Glauber dynamics of a lattice gas on the three-leg tube

Every site of the three-leg tube (each site has 2 leg bonds and 2 rung bonds) has a particle (●) or none (○). A configuration's weight has a factor 3 per bond with both ends occupied and 1/3 per particle. At rate 1 each site is redrawn given the rest. Bound the generator's least nonzero decay rate Δ, for all large periodic systems whose length is a multiple of 6 cells.

All bounds and ranges are rounded outwards (lower limits down, upper ones up). The percentage width comes from the printed bounds.

Dobrushin's bound. A one-site difference between two coupled copies heals at rate 1. It spreads to a neighbour no faster than its influence, the total variation by which it changes that neighbour's law. So Δ ≥ 1 − Σ influence. Throughout, outside neighbours are treated as independent, even if shared or adjacent, which only adds cases. A site's law, as one neighbour (the partner) changes, with one row for each value of its odds:
other neighbours | odds ●:○ without the partner | P(●) if the partner is ●, ○ | influence
leg bond:
leg ●, rung ●● | 9:1 | 27/28, 9/10 | 9/140
leg ●, rung ●○ | 3:1 | 9/10, 3/4 | 3/20
leg ●, rung ○○ | 1:1 | 3/4, 1/2 | 1/4
leg ○, rung ○○ | 1:3 | 1/2, 1/4 | 1/4
rung bond:
leg ●●, rung ● | 9:1 | 27/28, 9/10 | 9/140
leg ●●, rung ○ | 3:1 | 9/10, 3/4 | 3/20
leg ●○, rung ○ | 1:1 | 3/4, 1/2 | 1/4
leg ○○, rung ○ | 1:3 | 1/2, 1/4 | 1/4
Here 1 − (2·1/4 + 2·1/4) is 0, so it fails.

Pairs. Minus the generator is a sum H of projectors hₓ = 1 − (conditional average over site x), which commute unless adjacent, so H² ≥ H + Σ{h,h′} over bonds. Also {h,h′} ≥ −c(h + h′), with c the two sites' maximal correlation given the rest. The largest distinct values:
bond | their odds without each other | joint weights | c²
leg | 1:1, 1:1 | [[3,1], [1,1]] | 2²/(4·2·4·2) = 1/16
rung | 1:1, 1:1 | [[3,1], [1,1]] | 2²/(4·2·4·2) = 1/16
So the largest c on each bond equals the largest influence, and this gains nothing on Dobrushin.

The coefficient of h may depend on the other sites, which h leaves alone. An exact check shows {h,h′} + ah + a′h′ ≥ 0 with these a, listed by the site's odds without its partner, for partner ●, ○:
leg bond: 9:1 → 0.197, −0.007; 3:1 → 0.265, 0.048; 1:1 → 0.346, 0.131; 1:3 → 0.396, 0.197
rung bond: 9:1 → 0.197, −0.007; 3:1 → 0.265, 0.048; 1:1 → 0.346, 0.131; 1:3 → 0.396, 0.197
Over its bonds, a site's a add up, for example, to 2·0.265 − 0.007 + 0.265 = 0.788 amid leg ●●, rung ●○; −0.007 + 0.265 + 2·0.265 = 0.788 amid leg ●○, rung ●●; 0.048 + 0.346 + 0.048 + 0.346 = 0.788 amid leg ●○, rung ●○; 2·0.346 + 2·0.048 = 0.788 amid leg ●●, rung ○○; 0.131 + 0.396 + 2·0.131 = 0.789 amid leg ●○, rung ○○; 2·0.048 + 2·0.346 = 0.788 amid leg ○○, rung ●●; 2·0.131 + 0.131 + 0.396 = 0.789 amid leg ○○, rung ●○. The largest possible sum is 0.789, so Δ ≥ 0.211.

Clusters. A semidefinite program shares the products in H² among the bonds and the connected sets of k sites, so that each set's Σb{h,h′} + Σah is ≥ 0 for every boundary. Then Δ ≥ 1 − Σa, summed over the sets that contain a site.
k | shapes | boundary cases | Δ ≥ (each a constant) | Δ ≥ (each a depends on the neighbours) | unknowns in the latter | seconds
2 | 2 | 20 | none | 0.214 | 16 | 0.07
3 | 3 | 108 | none | 0.296 | 76 | 0.3
4 | 7 | 553 | 0.0571 | 0.394 | 217 | 7
Without the positive products of non-neighbours, k = 4 gives 0.266.

Upper bound. Δ ≤ ⟨H²⟩/⟨H⟩ for any test function. Take Σεₓuₓ, with u = 1, 0 on ●, ○ and ε of one sign. With dₓ = hₓuₓ, the ratio is 1 + 2Σ_bonds Re(ε*ε′)⟨dd′⟩/Σ_sites |ε|²⟨d²⟩. Each average lies between its extremes over all boundary conditions of a surrounding patch:
patch | ⟨d²⟩ | ⟨dd′⟩ leg | ⟨dd′⟩ rung | Δ ≤
8 sites (0.03 s) | 0.0452 to 0.0899 | −0.0159 to −0.0035 | −0.0137 to −0.0037 | 0.840
10 sites (0.04 s) | 0.046 to 0.0626 | −0.00924 to −0.00359 | −0.00744 to −0.00392 | 0.761
14 sites (0.07 s) | 0.0464 to 0.0512 | −0.00479 to −0.00371 | −0.00489 to −0.004 | 0.699
20 sites (2 s) | 0.0465 to 0.0472 | −0.00386 to −0.00374 | −0.00413 to −0.00402 | 0.672
Per cell, the last is 1 + (−6·0.00374 − 6·0.00402)/(3·0.0472). So 0.394 ≤ Δ ≤ 0.672, a width of 41% of the upper bound.